Concavity between exact solutions for a sextic potential in three dimensions

(a) A particle in three dimensions has H = −∇² + V with V = 9r⁶/4 + 3r⁴/2 − 57r²/4 (ħ²/2m = 1). E₀ is its lowest energy with angular momentum ℓ = 1. Enclose E₀ using nearby potentials whose lowest states are known in closed form.
(b) As in (a), with V = 9r⁶/4 + 3r⁴/2 − 69r²/4 and ℓ = 2.
(c) As in (a), with V = 9r⁶/4 + 3r⁴/2 − 81r²/4 and ℓ = 3.

Bounds, including those on roots, are rounded outwards (lower ones down, upper ones up). Gaps and percentages come from the rounded numbers as printed.

(a) Writing ψ = rYf(r), with Y a spherical harmonic, makes f a radial function in 5 dimensions, with ∇²f = f″ + 4f′/r and weight r⁴.

Let λ be the coefficient of r² in V, here −57/4. The lowest level E(λ) is a minimum of linear functions, so it is concave. With φ = e^(−3r⁴/8 − r²/4),
  Hφ = [(λ + 41/4)r² + 5/2]φ
  H(r²φ) = [(λ + 65/4)r⁴ + 9r²/2 − 10]φ
  H(r⁴φ) = [(λ + 89/4)r⁶ + 13r⁴/2 − 28r²]φ
At λ = −6N − 41/4, H keeps polynomials of degree N in r², times φ. The N + 1 eigenfunctions so found have at most N nodes, so they are the lowest.

N = 0, λ = −41/4: E = 5/2.

N = 1, λ = −65/4: the matrix [[5/2, −10], [−6, 9/2]] has the characteristic polynomial E² − 7E − 195/4, with lowest root 7/2 − √61, between −4.3103 and −4.3102.

N = 2, λ = −89/4: the matrix [[5/2, −10, 0], [−12, 9/2, −28], [0, −6, 13/2]] has the characteristic polynomial E³ − 27E²/2 − 925E/4 + 9015/8, with lowest root between −12.4212 and −12.4211.

The chord from N = 0 to 1 lies under the curve, so E₀ ≥ (1/3)(2.5) + (2/3)(−4.3103) ≥ −2.0402. The chord from N = 2 to 1, continued, lies over it: E₀ ≤ (4/3)(−4.3102) − (1/3)(−12.4212) ≤ −1.6065.

A rough trial state does no better. Take f = φ = r^(3/2) e^(−7r²/4), so that f′/φ = 3/(2r) − 7r/2. Averaging over the normalized φ², ⟨rⁿ⁺²⟩/⟨rⁿ⟩ = (n + 8)/7, so ⟨1/r²⟩ = 7/6, ⟨r²⟩ = 8/7, ⟨r⁴⟩ = 80/49 and ⟨r⁶⟩ = 960/343. Then
  kinetic = ⟨49r²/4 − 21/2 + 9/(4r²)⟩ = 14 − 21/2 + 21/8 = 49/8
  potential = ⟨9r⁶/4 + 3r⁴/2 − 57r²/4⟩ = 2160/343 + 120/49 − 114/7 = −2586/343
and E₀ ≤ 49/8 − 2586/343 = −3881/2744 < −1.4143.

So −2.0402 ≤ E₀ ≤ −1.6065, a gap of 4.7% of the height above the bottom of the well (9.17). Numerically (uncertified) E₀ ≈ −1.90080. On the same scale the lower bound misses it by 1.5%, and the upper bounds −1.6065 and −1.4143 by 3.2% and 5.3%.

(b) Writing ψ = r²Yf(r), with Y a spherical harmonic, makes f a radial function in 7 dimensions, with ∇²f = f″ + 6f′/r and weight r⁶.

Let λ be the coefficient of r² in V, here −69/4. With φ = e^(−3r⁴/8 − r²/4),
  Hφ = [(λ + 53/4)r² + 7/2]φ
  H(r²φ) = [(λ + 77/4)r⁴ + 11r²/2 − 14]φ
  H(r⁴φ) = [(λ + 101/4)r⁶ + 15r⁴/2 − 36r²]φ
At λ = −6N − 53/4, H keeps polynomials of degree N in r², times φ.

N = 0, λ = −53/4: E = 7/2.

N = 1, λ = −77/4: the matrix [[7/2, −14], [−6, 11/2]] has the characteristic polynomial E² − 9E − 259/4, with lowest root 9/2 − √85, between −4.7196 and −4.7195.

N = 2, λ = −101/4: the matrix [[7/2, −14, 0], [−12, 11/2, −36], [0, −6, 15/2]] has the characteristic polynomial E³ − 33E²/2 − 1189E/4 + 14973/8, with lowest root between −14.0729 and −14.0728.

The chord from N = 0 to 1 lies under the curve, so E₀ ≥ (1/3)(3.5) + (2/3)(−4.7196) ≥ −1.9798. The chord from N = 2 to 1, continued, lies over it: E₀ ≤ (4/3)(−4.7195) − (1/3)(−14.0729) ≤ −1.6017.

A rough trial state does no better. Take f = φ = r³ e^(−5r²/2), so that f′/φ = 3/r − 5r. Averaging over the normalized φ², ⟨rⁿ⁺²⟩/⟨rⁿ⟩ = (n + 13)/10, so ⟨1/r²⟩ = 10/11, ⟨r²⟩ = 13/10, ⟨r⁴⟩ = 39/20 and ⟨r⁶⟩ = 663/200. Then
  kinetic = ⟨25r² − 30 + 9/r²⟩ = 65/2 − 30 + 90/11 = 235/22
  potential = ⟨9r⁶/4 + 3r⁴/2 − 69r²/4⟩ = 5967/800 + 117/40 − 897/40 = −9633/800
and E₀ ≤ 235/22 − 9633/800 = −11963/8800 < −1.3594.

So −1.9798 ≤ E₀ ≤ −1.6017, a gap of 2.9% of the height above the bottom of the well (13.2). Numerically (uncertified) E₀ ≈ −1.85654. On the same scale the lower bound misses it by 0.93%, and the upper bounds −1.6017 and −1.3594 by 1.9% and 3.8%.

(c) Writing ψ = r³Yf(r), with Y a spherical harmonic, makes f a radial function in 9 dimensions, with ∇²f = f″ + 8f′/r and weight r⁸.

Let λ be the coefficient of r² in V, here −81/4. With φ = e^(−3r⁴/8 − r²/4),
  Hφ = [(λ + 65/4)r² + 9/2]φ
  H(r²φ) = [(λ + 89/4)r⁴ + 13r²/2 − 18]φ
  H(r⁴φ) = [(λ + 113/4)r⁶ + 17r⁴/2 − 44r²]φ
At λ = −6N − 65/4, H keeps polynomials of degree N in r², times φ.

N = 0, λ = −65/4: E = 9/2.

N = 1, λ = −89/4: the matrix [[9/2, −18], [−6, 13/2]] has the characteristic polynomial E² − 11E − 315/4, with lowest root 11/2 − √109, between −4.9404 and −4.9403.

N = 2, λ = −113/4: the matrix [[9/2, −18, 0], [−12, 13/2, −44], [0, −6, 17/2]] has the characteristic polynomial E³ − 39E²/2 − 1429E/4 + 22203/8, with lowest root between −15.4002 and −15.4001.

The chord from N = 0 to 1 lies under the curve, so E₀ ≥ (1/3)(4.5) + (2/3)(−4.9404) ≥ −1.7936. The chord from N = 2 to 1, continued, lies over it: E₀ ≤ (4/3)(−4.9403) − (1/3)(−15.4002) ≤ −1.4536.

A rough trial state does no better. Take f = φ = r⁵ e^(−3r²), so that f′/φ = 5/r − 6r. Averaging over the normalized φ², ⟨rⁿ⁺²⟩/⟨rⁿ⟩ = (n + 19)/12, so ⟨1/r²⟩ = 12/17, ⟨r²⟩ = 19/12, ⟨r⁴⟩ = 133/48 and ⟨r⁶⟩ = 3059/576. Then
  kinetic = ⟨36r² − 60 + 25/r²⟩ = 57 − 60 + 300/17 = 249/17
  potential = ⟨9r⁶/4 + 3r⁴/2 − 81r²/4⟩ = 3059/256 + 133/32 − 513/16 = −4085/256
and E₀ ≤ 249/17 − 4085/256 = −5701/4352 < −1.3099.

So −1.7936 ≤ E₀ ≤ −1.4536, a gap of 1.9% of the height above the bottom of the well (17.7). Numerically (uncertified) E₀ ≈ −1.68202. On the same scale the lower bound misses it by 0.63%, and the upper bounds −1.4536 and −1.3099 by 1.3% and 2.1%.